One electron on the bare nuclei of CH₆SSi (SMILES CS[SiH3])

The 9 nuclei of CH₆SSi are fixed by this idealized Z-matrix, in bohr and degrees:
C1
S2 C1 3.4
Si3 S2 4.05 C1 103
H4 C1 2.05 S2 111 Si3 60
H5 C1 2.05 S2 109 Si3 180
H6 C1 2.05 S2 111 Si3 −60
H7 Si3 2.8 S2 108 C1 −60
H8 Si3 2.8 S2 109 C1 180
H9 Si3 2.8 S2 108 C1 60
One nonrelativistic electron in ℝ³ has H = −½Δ − Σ Zᵢ/rᵢ in atomic units. We enclose the deepest levels of this ion, CH₆SSi⁴¹⁺.

Bounds are rounded outwards (lower ones down, upper ones up). Percentages come from the printed numbers.

Near a nucleus Z, the other 8 attract by Φ + U₁ + U₂ + …, where the multipole Uₗ has the angular mean square (Mₗrˡ)²/(2l+1), so M₁ is the field. Its 1s level should be near e = −Z²/2 − Φ. Distances are shown rounded, but all sums use them unrounded.
S2: Φ = 6/3.4 + 14/4.05 + 2×1/4.56 + 1/4.51 + 2×1/5.59 + 1/5.62 ≈ 6.418, so e ≈ −134.418. The fields, 0.85 from Si3, 0.52 from C1, 0.049 from H5, 0.048 from H4 and 4 more, combine to M₁ = 1.01; M₂ = 0.217 and M₃ = 0.082.
Si3: Φ = 6/5.84 + 16/4.05 + 2×1/6.09 + 1/7.71 + 3×1/2.8 ≈ 6.507, so e ≈ −104.507. The fields, 0.98 from S2, 0.18 from C1, 0.13 from H7, 0.13 from H8 and 4 more, combine to M₁ = 1.06; M₂ = 0.214 and M₃ = 0.086.

Cutting space into disjoint balls and their exterior, with Neumann conditions, lowers every level. For a nucleus alone in a ball of radius d, the slopes of hydrogen's regular s and p solutions at Zd give floors, in units of Z²: S (d = 0.9) has its first two levels above −0.501×256 and −0.127×256; Si (d = 1) has its first two levels above −0.501×196 and −0.127×196; C (d = 0.8) has no level under −0.509×36; H (d = 0.6) has no level under −2.557. In S2's ball the others attract by at most Σ Z/(distance − 0.9) ≈ 6/2.5 + 14/3.15 + 2×1/3.66 + 1/3.61 + 2×1/4.69 + 1/4.72, which rounds up to 8.4. The exterior's potential is harmonic, so it is lowest on some ball's surface. For each ball, here are that attraction, the floors under its first two levels, and the floor under the potential on its surface.
ball | others | first | second | surface
C1 | 11.9 | −30.3 | – | −19.4
S2 | 8.4 | −136.7 | −41.0 | −26.2
Si3 | 8.7 | −106.9 | −33.6 | −22.7
H4 (the worst H) | 12.0 | −14.6 | – | −13.7
So at most 2 levels lie under ρ = −41, set by S2's second level, and the ground energy is at least −136.7, against −882 for the united atom. The balls tried give no ρ a full hartree above the 1s levels of C, so those aren't enclosed.

With that count, Temple's lower bound lies about σ²/(−41 − e) under the energy of a trial function with variance σ². A plain 1s has σ² ≈ M₁²/Z² + 9M₂²/2Z⁴ + 45M₃²/Z⁶. The factor 1 + Σ Uₗ(1/(lZ²) + r/((l+1)Z)), over l ≤ L, cancels those multipoles and gains about 9M₁²/4Z⁴ + 15M₂²/2Z⁶ + 525M₃²/8Z⁸.
S2: σ² ≈ 1.01²/256 + 0.217²/14564 + 0.082²/372827 ≈ 0.0040, and with every remainder bounded it is at most 0.0041, costing 0.0041/93.4 = 4.4×10⁻⁵. Polarizing gains 3.5×10⁻⁵ + 2.1×10⁻⁸ + 1.0×10⁻¹⁰, and leaves σ² ≤ 3.4×10⁻⁶, 2.8×10⁻⁸, 9.0×10⁻⁹ for L = 1, 2, 3.
Si3: σ² ≈ 1.06²/196 + 0.214²/8537 + 0.086²/167323 ≈ 0.0057, and with every remainder bounded it is at most 0.0058, costing 0.0058/63.5 = 9.1×10⁻⁵. Polarizing gains 6.6×10⁻⁵ + 4.6×10⁻⁸ + 3.3×10⁻¹⁰, and leaves σ² ≤ 6.0×10⁻⁶, 7.9×10⁻⁸, 3.2×10⁻⁸ for L = 1, 2, 3.

Lehmann's method treats the 2 functions together: if (H−λ)(H−ρ) is negative on the span of m of them, m levels lie between λ and ρ. Terms between sites are bounded by Cauchy–Schwarz. This and Ritz's upper bounds take 0.2 s of interval arithmetic. The table has each level's enclosure without polarization, its widths before rounding as L grows, and the best enclosure.
level | near | L=0 | widths at L=1, 2, 3 | best | width/Φ
1 | S2 | [−134.418037, −134.417993] | 4×10⁻⁸, 3×10⁻¹⁰, 9×10⁻¹¹ | [−134.418028406, −134.418028405] | 2×10⁻⁸%
2 | Si3 | [−104.506656, −104.506564] | 9×10⁻⁸, 1×10⁻⁹, 4×10⁻¹⁰ | [−104.506630733, −104.506630732] | 2×10⁻⁸%

To more digits Si3's e is in [−104.5065648, −104.5065647], so level 2 lies between 6.59×10⁻⁵ and 6.61×10⁻⁵ below it. The balls' −136.7 was 1.7% too low.